Onsager's bound for 88 ions in a round harmonic trap

88 classical point ions move in three dimensions: 10 of kind A (charge q = 1, stiffness s = 1), 40 of kind B (charge q = 2, stiffness s = 2), 30 of kind C (charge q = 3, stiffness s = 4) and 8 of kind D (charge q = 1, stiffness s = 8). A pair at distance r has the energy qq′/r, and the trap gives each particle qsρ²/2, where ρ is its distance from the centre. A charge 10 of the same sign is fixed at the centre. Enclose the lowest energy E₀.

Bounds are rounded outwards (lower ones down, upper ones up). Percentage gaps come from the printed bounds.

Onsager's idea is to smear each charge over a ball of radius a. By Newton's theorem that can only lower the repulsions, and it adds the self-energy 3q²/(5a). The result is a charged fluid, whose energy is convex in its density, so it can't lie below the fluid's equilibrium.

The fluid. A layer that encloses the charge y balances at ρ³ = y/s, and adds (3/2)(sy²)^(1/3) per unit charge, whose integral is 0.9(sy⁵)^(1/3). Stiffer kinds lie inside, with empty gaps between them.
kind | y | ρ | energy
D | 10 to 18 | 1.077 to 1.31 | 139.0
C | 18 to 108 | 1.651 to 3 | 3322.6
B | 108 to 188 | 3.78 to 4.547 | 4218.7
A | 188 to 198 | 5.729 to 5.828 | 500.9
The total is 8181.2.

Smearing also raises a particle's trap energy by (3/10)qsa². The two costs are least at a³ = q/s, when the ball has the fluid's density, and then total 0.9q²/a. The table uses the unrounded a.
kind | a | cost each | cost in all
A | 1 | 0.9 | 9.0
B | 1 | 3.6 | 144.0
C | 0.9086 | 8.9152 | 267.5
D | 0.5 | 1.8 | 14.4
Subtracting 434.9 gives E₀ ≥ 7746.3.

The best of 275 numerical descents gives 7746.3 ≤ E₀ ≤ 7781.7. Its particles lie at these ρ:
kind | fluid | crystal | 2a | median distance to the nearest particle of any kind
A | 5.73–5.83 | 10 at 5.67–5.70 | 2.00 | 2.50
B | 3.78–4.55 | 40 at 4.11–4.15 | 2.00 | 2.04
C | 1.65–3.00 | 30 at 2.33–2.44 | 1.82 | 1.43
D | 1.08–1.31 | 8 at 1.16–1.17 | 1.00 | 1.35

Overlapping balls account for 0.9% of the gap (uncertified, from unrounded values): 1 BC pair within 1.91, the closest at 1.86 (under 0.1%); 76 CC pairs within 1.82, the closest at 1.52 (0.9%) and 10 CD pairs within 1.41, the closest at 1.37 (under 0.1%). The rest is the smeared crystal's energy above the fluid's. Relative to the correlation energy, 399.5, by which the crystal undercuts the 8181.2 of the fluid, the gap is 8.9%. Other shapes, each at its best size, do no better:
smearing | lower bound | gap
hollow spheres | 7724.5 | 14%
Gaussian clouds | 7731.5 | 13%
balls of one radius, 0.91 | 7738.2 | 11%

By the virial theorem the trap holds a third of E₀, so in any ground state its energy is between 2582.1 and 2593.9.